Weighted clusters for the spin-1/2 ring-exchange model on a modulated dice lattice, J = (1, 0.2), K = 0.2

Spins 1/2 sit on an infinite dice lattice with a periodic pattern of couplings. Its 2D cell has three sites (A, B1, B2), and B1(0,−1) is B1 shifted by (0,−1) cells. Each cell's six bonds form two symmetry classes:
class 1, J₁ = 1: A–B1, A–B2 (making three-site paths)
class 2, J₂ = 0.2: A–B1(0,−1), A–B1(1,−1), A–B2(0,1), A–B2(−1,1) (making one-dimensional strands)
H = Σ J Sᵢ·Sⱼ + K Σ R counts each bond once, with K = 0.2 and ħ = 1. Each cell has a term R on the ring A–B1(1,−1)–A(1,0)–B2(0,1). It is the cyclic permutation of the four spins plus its inverse. Bound the ground-state energy per site, e.

Bounds are rounded outwards (lower ones down, upper ones up). Gaps and percentages come from the printed numbers.

Let c₁, c₂ be the means of ⟨S·S⟩ over each class and r that of ⟨R⟩ over the rings. Then e = (2/3)c₁ + (4/15)c₂ + (1/15)r. One bond has S·S = −3/4, 1/4 at total spin 0, 1, with levels −0.75, 0.25 in class 1; −0.15, 0.05 in class 2. R lies between −2 and 2. Term by term, e ≥ −(2/3) × 0.75 − (4/3) × 0.15 − (1/3) × 0.4 > −0.8334.

Any state bounds e from above. These repeat a unit along the given cell vectors, perhaps with commuting or disjoint gates on top, so that interval arithmetic can evaluate them on the infinite lattice.
optimized unit | repeated by | e ≤
three unentangled spins | (1,0) (0,1) | −0.2333
one 12-site cluster | (2,−2) (1,1) | −0.3571
one 12-site cluster joined by three 4-site gates | (2,0) (0,2) | −0.3632

For Anderson's cluster bound, spread one cell's total couplings, 2 for c₁, 0.8 for c₂ and 0.2 for r, over the matching terms in a cluster, to make an operator W. Averaged over its symmetry copies, ⟨W⟩ = 3e in the ground state, so e ≥ λ/3 for its lowest eigenvalue λ. The weights can be tuned, and other terms added with weights that cancel over equivalent places, since neither changes that average. These are six of 49 clusters tried with tuned weights, each the best trade-off of bound and simplicity in its size range, except IV, picked as a weaker contrast:
I, a class-2 bond with five of its seven neighbours: A, B1(0,−1), B2(−1,1), A(−1,0), B2, B1, B1(1,−1)
II, A with its six neighbours and two further sites: A, B1, B2, B1(0,−1), B2(0,1), B1(1,−1), B2(−1,1), A(1,0), A(−1,0)
III, a class-2 bond with its seven neighbours and two further sites: A, B1(0,−1), B2, A(0,−1), B2(−1,1), A(−1,0), B1, B1(1,−1), B2(0,1), A(−1,1), A(1,0)
IV, A with four of its six neighbours and six further sites: A, B1(0,−1), B2(0,1), B1(1,−1), B2(−1,1), A(1,0), A(−1,0), A(0,1), A(0,−1), A(1,−1), A(−1,1)
V, a class-2 bond with its seven neighbours and four further sites: A, B1(0,−1), B2, A(0,−1), B2(−1,1), A(−1,0), B1, B1(1,−1), B2(0,1), B2(−1,0), A(−1,1), B1(−1,0), A(1,0)
VI, a class-2 square with its ten neighbours and two further sites: A, B1(0,−1), A(−1,0), B2(−1,1), A(0,−1), A(−1,1), B2(0,1), B1(1,−1), B1(−1,−1), B2(−2,1), A(1,0), A(−2,0), B1, B2, B1(−1,0), B2(−1,0)

The table has certified lower bounds on e, with the number of free weights in brackets. The gap is from a row's best bound to the best trial state's energy, relative to 0.3799, that state's depth below the infinite-temperature energy 1/60.
cluster | sites | bonds by class | equal weights | tuned weights | added pair terms | added four-site terms | gap | seconds
I | 7 | 2+5 | −0.4745 | −0.4040 (5) | −0.3956 (10) | −0.3915 (39) | 7.4% | 0.1
II | 9 | 2+8 | −0.4664 | −0.3828 (1) | none free | none free | 5.2% | 0.1
III | 11 | 4+10 | −0.4953 | −0.3814 (6) | −0.3812 (14) | −0.3785 (115) | 4.0% | 14
IV | 11 | 4+8 | −0.5350 | −0.5349 (1) | −0.5301 (3) | −0.5296 (11) | 44% | 0.4
V | 13 | 6+12 | −0.4689 | −0.3802 (8) | −0.3797 (22) | not run | 4.3% | 4
VI | 16 | 6+16 | −0.4841 | −0.3786 (5) | −0.3783 (13) | not run | 4.0% | 23
On VI, tuned weights close 87% of the gap from −0.4841 and added pair terms 0.25%. The 9 sites of II beat the 11 of IV by 0.1468.

Number the sites of V from 1 to 13. Each row's terms share its weight evenly.
for | terms | equal weight | mean in a ground state of that W | tuned weight
c₁ | 1–3, 1–7 | 2/3 | −0.456 | 1.901
c₁ | 2–4, 5–11 | 2/3 | −0.702 | 0.018
c₁ | 6–10, 6–12 | 2/3 | −0.482 | 0.081
c₂ | 1–2, 1–5 | 2/15 | −0.098 | 0.453
c₂ | 1–8, 1–9 | 2/15 | 0.052 | 0.457
c₂ | 2–6, 5–6 | 2/15 | −0.104 | −0.026
c₂ | 3–4, 7–11 | 2/15 | −0.119 | −0.022
c₂ | 4–10, 11–12 | 2/15 | −0.123 | −0.002
c₂ | 8–13, 9–13 | 2/15 | −0.471 | −0.06
r | 6–2–1–5 | 0.1 | −0.333 | 0.104
r | 1–8–13–9 | 0.1 | −1.653 | 0.096
Equal weights let c₁ be −0.702 on 2–4 but −0.456 on the equivalent 1–3. Tuning gives these two terms the weights 0.0090 and 0.95, and both means become −0.455 in a mixture of the tuned W's lowest states. For total Sᶻ = 1/2, 3/2, 5/2, 7/2, 9/2, W's lowest levels are −1.1406, −1.1406, −1.1403, −1.1402, −1.1399, and no other sector goes below the least of them. With these rounded weights, interval Cholesky factorization proves W ≥ −1.1407, so e ≥ −0.3803. The table's −0.3802 comes from a separate certificate, with the weights tuned to seven decimals.

That optimum still tells apart operators that the lattice makes equivalent. Added terms equalize the set below, the best of up to four tried, using three of the 14 further free weights.
added terms | mean beforehand | weight
S·S on 1–10, 1–12 | −0.100 | 0.0395
S·S on 3–6, 6–7 | −0.125 | −0.0183
S·S on 3–13, 7–13 | −0.148 | −0.0185
S·S on 4–8, 9–11 | −0.205 | −0.0027
The eleven earlier weights are now 1.8708, 0.0155, 0.1137, 0.4132, 0.4634, −0.0174, −0.0155, −0.0045, −0.0392, 0.1081, 0.0919. With this rounding, W ≥ −1.1398, so e ≥ −0.3800, a gain of 0.0003. The table's −0.3797 comes from a separate certificate, with all 22 free weights tuned to seven decimals.

The best lower bound is the table's entry for VI with added pair terms, whose certificate isn't printed. So −0.3783 ≤ e ≤ −0.3632, which is 0.1299 to 0.1450 below the unentangled state's −0.2333. Diagonalizing 18 sites with periods (2,0) (1,−3) gives an uncertified −0.3694.
uncertified mean | optimum of cluster VI | best trial state | difference × coefficient in e
c₁ | −0.4576 | −0.4690 | −0.0076
c₂ | −0.1700 | −0.1610 | 0.0024
r | −0.4172 | −0.1146 | 0.0202
The last column adds up to 0.0150, which differs from cluster VI's gap of 0.0151 owing to rounding.

Retuning cluster V, without added terms, at other values of K gives these bounds, beside its uncertified means:
K | e ≥ | c₁ | c₂ | r
−0.4 | −0.4821 | −0.46 | 0.14 | 1.58
−0.2 | −0.3895 | −0.48 | 0.01 | 1.07
0 | −0.3666 | −0.48 | −0.18 | 0.03
0.4 | −0.4355 | −0.43 | −0.05 | −0.99
0.6 | −0.5088 | −0.36 | −0.11 | −1.21
1 | −0.6828 | −0.28 | −0.13 | −1.37
Used as a trial state at another K, the original ground state has energy e + ((1/3)r)(K − 0.2), which can't be below that row's bound. Since e ≤ −0.3632, K = 0.4 gives r ≥ (−0.4355 + 0.3632)/(1/15) ≥ −1.085 and K = 0 gives r ≤ (−0.3666 + 0.3632)/(−1/15) ≤ 0.051.